The band edge of a layered potential

(a) A particle on the line has H = −d²/dx² + V (ħ²/2m = 1). V is periodic, and each period has layers of widths w = (1, 1/2, 1/4) and heights h = (0, 2, 3). Enclose the bottom E₀ of the spectrum.
(b) As in (a), with h = (0, 6, 3).

Bounds are rounded outwards (lower ones down, upper ones up), the free gap is rounded down, and the rank-one test's sum is rounded up. Percentages come from the rounded numbers as printed.

(a) The bottom belongs to a periodic function, and H ≥ V + W′ − W² for any W. The mean of V is μ = (1 + 3/4)/(7/4) = 1, an upper bound. With W′ = μ − V, W passes the interfaces at 0, 1, 1/2, 0 plus a constant, so centring it gives E₀ ≥ 1 − (1/2)² = 3/4 = 0.75.

On one period −d²/dx² ≥ Δ(1 − |1⟩⟨1|), with Δ ≤ 4π²/(Σw)², the free gap, and |1⟩ the normalized constant. By Cauchy–Schwarz, H ≥ E if E < Δ and Σw/(h + Δ − E) ≤ Σw/Δ. Here 64π²/49 > 25/2 = Δ, and E = 89/100 passes the rank-one test: 100/1161 + 50/1361 + 25/1461 ≤ 0.139982 ≤ 7/50. So E₀ ≥ 89/100 = 0.89.

For an upper bound let g be periodic with mean zero and g″ = V − μ, so that ∫Vg = −∫g′². At depth t in each layer, the first-order correction is
  g = −9/224 + 15t/28 − t²/2: ∫g′² = 199/2352, ∫g² = 187/35840
  g = −1/224 − 13t/28 + t²/2: ∫g′² = 157/4704, ∫g² = 781/215040
  g = −25/224 + t/28 + t²: ∫g′² = 241/9408, ∫g² = 283/143360
In all ∫g′² = 193/1344, ∫g² = 133/12288 and ∫(V − μ)g² = 127/53760. So 1 + g gives E₀ ≤ 1 + (−193/1344 + 127/53760)/(7/4 + 133/12288) < 0.91979.

So 0.89000 ≤ E₀ ≤ 0.91979, a gap of 37% of the depth below V's mean (0.0803). Numerically (uncertified) E₀ ≈ 0.919716. On the same scale the lower bounds 0.75000 and 0.89000 miss it by 211% and 37%, and the upper bounds 1.00000 and 0.91979 by 100% and 0.092%.

(b) The mean of V is μ = (3 + 3/4)/(7/4) = 15/7, an upper bound. With W′ = μ − V, W passes the interfaces at 0, 15/7, 3/14, 0 plus a constant, so centring it gives E₀ ≥ 15/7 − (15/14)² = 195/196 > 0.9948.

Here 64π²/49 > 25/2 = Δ, and E = 33/20 passes the rank-one test: 20/217 + 10/337 + 5/277 ≤ 0.1399 ≤ 7/50. So E₀ ≥ 33/20 = 1.65.

At depth t in each layer, the first-order correction is
  g = 3/224 + 27t/28 − 15t²/14: ∫g′² = 309/784, ∫g² = 1329/50176
  g = −3/32 − 33t/28 + 27t²/14: ∫g′² = 279/1568, ∫g² = 13569/501760
  g = −45/224 + 3t/4 + 3t²/7: ∫g′² = 579/3136, ∫g² = 69/20480
In all ∫g′² = 339/448, ∫g² = 8157/143360 and ∫(V − μ)g² = 6327/125440. So 1 + (5/6)g gives E₀ ≤ 15/7 + (−565/768 + 3515/100352)/(7/4 + 13595/344064) < 1.7514.

So 1.6500 ≤ E₀ ≤ 1.7514, a gap of 26% of the depth below V's mean (0.395). Numerically (uncertified) E₀ ≈ 1.74765. On the same scale the lower bounds 0.9948 and 1.6500 miss it by 191% and 25%, and the upper bounds 2.1429 and 1.7514 by 100% and 0.95%.